Two electrons and a fixed charge of 1.2, lowest ¹Pᵉ state: a moment bootstrap for the energy, and which identities to add

Electrons 1 and 2 move around a fixed nucleus of charge 1.2. Their distances from it are a and b, and from each other u, and ∇ acts on the coordinates of both. E is the lowest level with orbital angular momentum 1 and even parity whose spatial wave function is symmetric in 1 and 2. In atomic units
  H = −∇²/2 + V, with V = −6/(5a) − 6/(5b) + 1/u.
A large variational calculation gives E ≈ −0.18501 (computed), and the continuum for this symmetry starts at −0.18 (the symmetry rules out s orbitals). The task is to prove a lower bound without a basis set.

Use Hylleraas's coordinates s = a + b, t = a − b and u. Let p = ab, and let c = (a² + b² − u²)/(2ab) be the cosine of the angle at the nucleus. So V = 1/u − 6s/(5p), and the configurations are |t| ≤ u ≤ s. The Cartesian coordinates x₁, y₁, x₂, y₂ are measured from the nucleus. The lowest state with angular momentum 0 about the z axis is unique and has no nodes beyond those that its symmetry forces, so it is χ times a function of s, t and u that is even in t, where χ = (x₁y₂ − y₁x₂)st. As ∇²χ = 0, ∇²(χf) = χΔf, where Δf = ∇²f + 2∇χ·∇f/χ. Then
  |∇s|² = 2, |∇t|² = 2, |∇u|² = 2, ∇s·∇t = 0, ∇s·∇u = s(1 − c)/u, ∇t·∇u = t(1 + c)/u, Δs = 4/s + 4s/p, Δt = 4/t − 4t/p, Δu = 12/u.

Let ψ be the lowest state, ⟨X⟩ the mean of X with weight |ψ|², and g = ∇ ln(ψ/χ). For any function f, ⟨f(H − E)⟩ = 0, which after integrating by parts reads
  ⟨f|g|²/2 + f(V − E) − Δf/4⟩ = 0.
For any vector field Y, integrating by parts gives
  ⟨Y·g + div Y/2⟩ = 0,
where div includes the weight |χ|², so that div(h∇v) = ∇h·∇v + hΔv. Here Y and ∇f must stay bounded near the charges, have no jumps, and grow at most like a power, so that no boundary term is left. The bootstrap keeps a few of these identities, forgets that they come from a wave function, and allows any probability distribution of the configuration and of g that satisfies them. The bound is the lowest energy of any allowed distribution. An identity that this distribution already satisfies can't improve it alone. One that it violates may not either, if other distributions tie with it. To prove a bound, add the identities with multipliers, so that f and Y become sums, and κ multiplies the virial theorem, ⟨|g|²/2 − V′/2⟩ = 0, where V′ is the derivative of V with respect to a dilation, which multiplies each term by its degree in length. Completing the square in g gives
  ⟨f(V − E) − κV′/2 − Δf/4 + div Y/2 − |Y|²/(2(f + κ))⟩ ≤ 0, provided that f ≥ 0 and f + κ ≥ 0.
So if the function in these brackets is nowhere negative with E₀ in place of E, then (E − E₀)⟨f⟩ ≥ 0, and E ≥ E₀. “Proved” means that this was verified rigorously for all configurations by Bernstein subdivision. Proved bounds are rounded down, and the gaps and their percentages come from the bounds and E as printed. Limits are for ε → 0⁺, and a vanishing probability can still add to a mean that is large there. The distributions are rounded, so they meet even the kept identities only to within about 3% of their terms.

Each round scans a list of 25 simple identities for single additions, taking each f with its matching Y. It also looks for groups, by adding all the identities up to some degree and, if they gain, dropping the least useful in turn. It sets aside additions that gain too little, are numerically doubtful, or would bring more than 8 new identities or 20 in all. Of the rest it keeps the one with the largest estimate of ln(old gap/new gap)/(n + 1), even if another has a better bound. Here n is the number of identities added, and the gap is to the computed E. Any other additions shown are picked afterwards, and only if their bounds are worse and don't nearly tie. The tests on the distributions also come afterwards, and play no part in the choice.

Start with (1) and (2):
  (1) f = 1: ⟨|g|²⟩/2 + ⟨1/u⟩ − 6⟨s/p⟩/5 − E = 0.
  (2) Y = ∇s: ⟨∇s·g⟩ + 2⟨1/s⟩ + 2⟨s/p⟩ = 0.
With f = 1 and Y = 0.6∇s, E ≥ −0.36 is proved, which leaves a gap of 0.17 to the computed E.
The allowed distribution with the lowest energy is about this one (computed), which no wave function has:
  probability 1 at s = 1/ε, t = 0, u = 1/ε (both far away, in line on opposite sides of the nucleus), with g = −0.6∇s
  probability 0.3ε at s = 20 + ε, t = 20, u = 20 (electron 2 at the nucleus, in line on the same side of the nucleus), with g = −0.6∇s

Round 1. Some of the candidate identities, tested on this distribution with E = −0.36:
  (3) Y = ∇u: ⟨∇u·g⟩ + 6⟨1/u⟩ = 0.
    Here the left side is −1.20 + 0 ≈ −1.20.
  (4) f = s: ⟨s|g|²⟩/2 − ⟨1/s⟩ + ⟨s/u⟩ − ⟨s/p⟩ − 6⟨s²/p⟩/5 − E⟨s⟩ = 0.
    Here the left side tends to +∞.
  (5) Y = s∇s: ⟨s∇s·g⟩ + 3 + 2⟨s²/p⟩ = 0.
    Here the left side tends to −∞.
  (6) f = t²: ⟨t²|g|²⟩/2 − 3 + ⟨t²/u⟩ + 2⟨t²/p⟩ − 6⟨st²/p⟩/5 − E⟨t²⟩ = 0.
    Here the left side is 0 − 3 + 0 + 24 − 288 + 0 ≈ −267.
  (7) Y = t²∇s: ⟨t²∇s·g⟩ + 2⟨t²/s⟩ + 2⟨st²/p⟩ = 0.
    Here the left side is 0 + 0 + 480 ≈ 480.
  (8) The virial theorem, from ⟨[H, G]⟩ = 0 for the generator G of dilations: ⟨|g|²⟩/2 + ⟨1/u⟩/2 − 3⟨s/p⟩/5 = 0.
    Here the left side is 0.360 + 0 − 0.360 ≈ 0.000.
  (9) f = u: ⟨u|g|²⟩/2 − 3⟨1/u⟩ + 1 − 6⟨su/p⟩/5 − E⟨u⟩ = 0.
    Here the left side tends to +∞.
  (10) Y = u∇s: ⟨u∇s·g⟩ + ⟨s(1 − c)/u⟩/2 + 2⟨u/s⟩ + 2⟨su/p⟩ = 0.
    Here the left side tends to −∞.
  (11) Y = t∇t: ⟨t∇t·g⟩ + 3 − 2⟨t²/p⟩ = 0.
    Here the left side is 0 + 3.0 − 24.0 ≈ −21.0.
Adding identities to those kept so far would give (computed):
  (3): no gain (meaning under about 1% of what is left to gain)
  (4) and (5): no gain
  (6) and (7): no gain
  (8): no gain
  (9), (10) and (11): E ≥ −0.196
Keep (9), (10) and (11). Leaving one of them out would give, for example (computed):
  (9) and (10) alone: no gain
  (9) and (11) alone: no gain
With f = 1 + 0.315u and Y = (0.605 + 0.12u)∇s − 0.07t∇t, E ≥ −0.1965 is proved, which leaves a gap of 0.011.
The allowed distribution with the lowest energy is about this one (computed), which no wave function has:
  probability 0.7 at s = 55, t = 18, u = 18 (in line on the same side of the nucleus), with g = −0.415∇s + 0.189∇t
  probability 0.3 at s = 17, t = 15, u = 17 (in line on opposite sides of the nucleus), with g = −0.416∇s + 0.165∇t

Round 2. Some of the candidate identities, tested on this distribution with E = −0.1965:
  (4) as above.
    Here the left side is 9.0 − 0.03 + 2.4 − 0.4 − 10.3 + 8.6 ≈ 9.3.
  (8) as above.
    Here the left side is 0.206 + 0.028 − 0.225 ≈ 0.009.
Adding identities to those kept so far would give (computed):
  (4): E ≥ −0.1917
  (8): no gain
Keep (4). With f = 1 + 0.03s + 0.25u and Y = (0.71 + 0.1u)∇s − 0.07t∇t, E ≥ −0.1919 is proved, which leaves a gap of 0.0069.
The allowed distribution with the lowest energy is about this one (computed), which no wave function has:
  probability 0.77 at s = 30.3, t = 23.2, u = 23.2 (in line on the same side of the nucleus), with g = −0.393∇s + 0.211∇t
  probability 0.23 at s = 19.7, t = 15.2, u = 19.7 (in line on opposite sides of the nucleus), with g = −0.411∇s + 0.163∇t

Round 3. Some of the candidate identities, tested on this distribution with E = −0.1919:
  (12) Y = u∇u: ⟨u∇u·g⟩ + 7 = 0.
    Here the left side is 3.81 + 7.00 ≈ 10.81.
  (13) Y = s∇u: ⟨s∇u·g⟩ + ⟨s(13 − c)/u⟩/2 = 0.
    Here the left side is 6.12 + 7.64 ≈ 13.76.
  (8) as above.
    Here the left side is 0.198 + 0.022 − 0.217 ≈ 0.003.
  (3) as above.
    Here the left side is 0.136 + 0.269 ≈ 0.405.
Adding identities to those kept so far would give (computed):
  (12) and (13): E ≥ −0.1898
  (12): E ≥ −0.1912
  (13): E ≥ −0.1911
  (8): no gain
  (3): E ≥ −0.1912
Keep (12) and (13). With f = 1 + 0.021s + 0.333u and Y = (0.78 + 0.127u)∇s − 0.087t∇t + (0.009s − 0.0093u)∇u, E ≥ −0.19 is proved, which leaves a gap of 0.0050.
The allowed distribution with the lowest energy is about this one (computed), which no wave function has:
  probability 0.57 at s = 31.1, t = 23.8, u = 26.1 (65° apart as seen from the nucleus), with g = −0.396∇s + 0.2∇t − 0.0036∇u
  probability 0.43 at s = 19.6, t = 14.3, u = 19.6 (in line on opposite sides of the nucleus), with g = −0.412∇s + 0.157∇t + 0.00074∇u
  probability 0.3ε² at s = 1/ε² + 1/ε, t = 1/ε², u = 1/ε² (both far away, in line on the same side of the nucleus), with g = −0.359∇s + 0.246∇t + 0.00085∇u
  probability 0.27ε² at s = 1/ε² + 1/ε, t = 0, u = 1/ε (both far away, in the same direction from the nucleus), with g = −0.429∇u
  probability 0.0076ε² at s = ε + ε², t = 0, u = ε² (both at the nucleus, in the same direction from the nucleus), with g = −0.78∇s

Round 4. Some of the candidate identities, tested on this distribution with E = −0.19:
  (8) as above.
    Here the left side is 0.196 + 0.026 − 0.219 ≈ 0.003.
  (14) f = u²: ⟨u²|g|²⟩/2 − 7 + ⟨u⟩ − 6⟨su²/p⟩/5 − E⟨u²⟩ = 0.
    Here the left side tends to +∞.
  (6) as above.
    Here the left side tends to +∞.
  (15) f = su: ⟨su|g|²⟩/2 + ⟨s(c − 7)/u⟩/2 − ⟨u/s⟩ + ⟨s⟩ − ⟨su/p⟩ − 6⟨s²u/p⟩/5 − E⟨su⟩ = 0.
    Here the left side tends to +∞.
  (16) Y = su∇s: ⟨su∇s·g⟩ + ⟨s²(1 − c)/u⟩/2 + 3⟨u⟩ + 2⟨s²u/p⟩ = 0.
    Here the left side tends to −∞.
  (3) as above.
    Here the left side is −0.363 + 0.308 ≈ −0.055.
  (7) as above.
    Here the left side tends to −∞.
  (17) Y = st∇t: ⟨st∇t·g⟩ + 3⟨s⟩ − 2⟨st²/p⟩ = 0.
    Here the left side tends to +∞.
Adding identities to those kept so far would give (computed):
  (8): no gain
  (3): no gain
  (6) and (7): no gain
  (6), (14), (15), (16) and (17): E ≥ −0.1870
  (15) and (16): no gain
Keep (6), (14), (15), (16) and (17). Leaving one of them out would give, for example (computed):
  (6), (14), (15) and (16) alone: E ≥ −0.1898
  (6), (14), (15) and (17) alone: E ≥ −0.1898
With f = 1 + 0.00008s + 0.3307u + 0.0239su + 0.00447t² − 0.00437u² and Y = (0.601 + 0.15u + 0.0084su)∇s + (−0.056t − 0.006st)∇t + (0.013s − 0.0127u)∇u, E ≥ −0.18708 is proved, which leaves a gap of 0.0021.

Round 5. Some of the candidate identities:
  (18) Y = u²∇s: ⟨u²∇s·g⟩ + ⟨s(1 − c)⟩ + 2⟨u²/s⟩ + 2⟨su²/p⟩ = 0.
Adding identities to those kept so far would give (computed):
  (7): E ≥ −0.18684
  (5): no gain
  (3), (5), (8) and (18): E ≥ −0.18653
  (3): no gain
Keep (3), (5), (8) and (18). Leaving one of them out would give, for example (computed):
  (3), (5) and (18) alone: E ≥ −0.18692
With f = 1 + 0.04s + 0.2188u + 0.051su + 0.00678t² − 0.01678u², Y = (1.52 + 0.05s + 0.07u + 0.0196su − 0.005u²)∇s + (−0.054t − 0.01st)∇t + (−0.3 + 0.025s − 0.019u)∇u and κ = 3, E ≥ −0.18658 is proved, which leaves a gap of 0.0016.
One more round was tried, but did not end in a better proved bound.

With 17 identities, the gap is 0.90% of the first one, and 31% of the binding energy.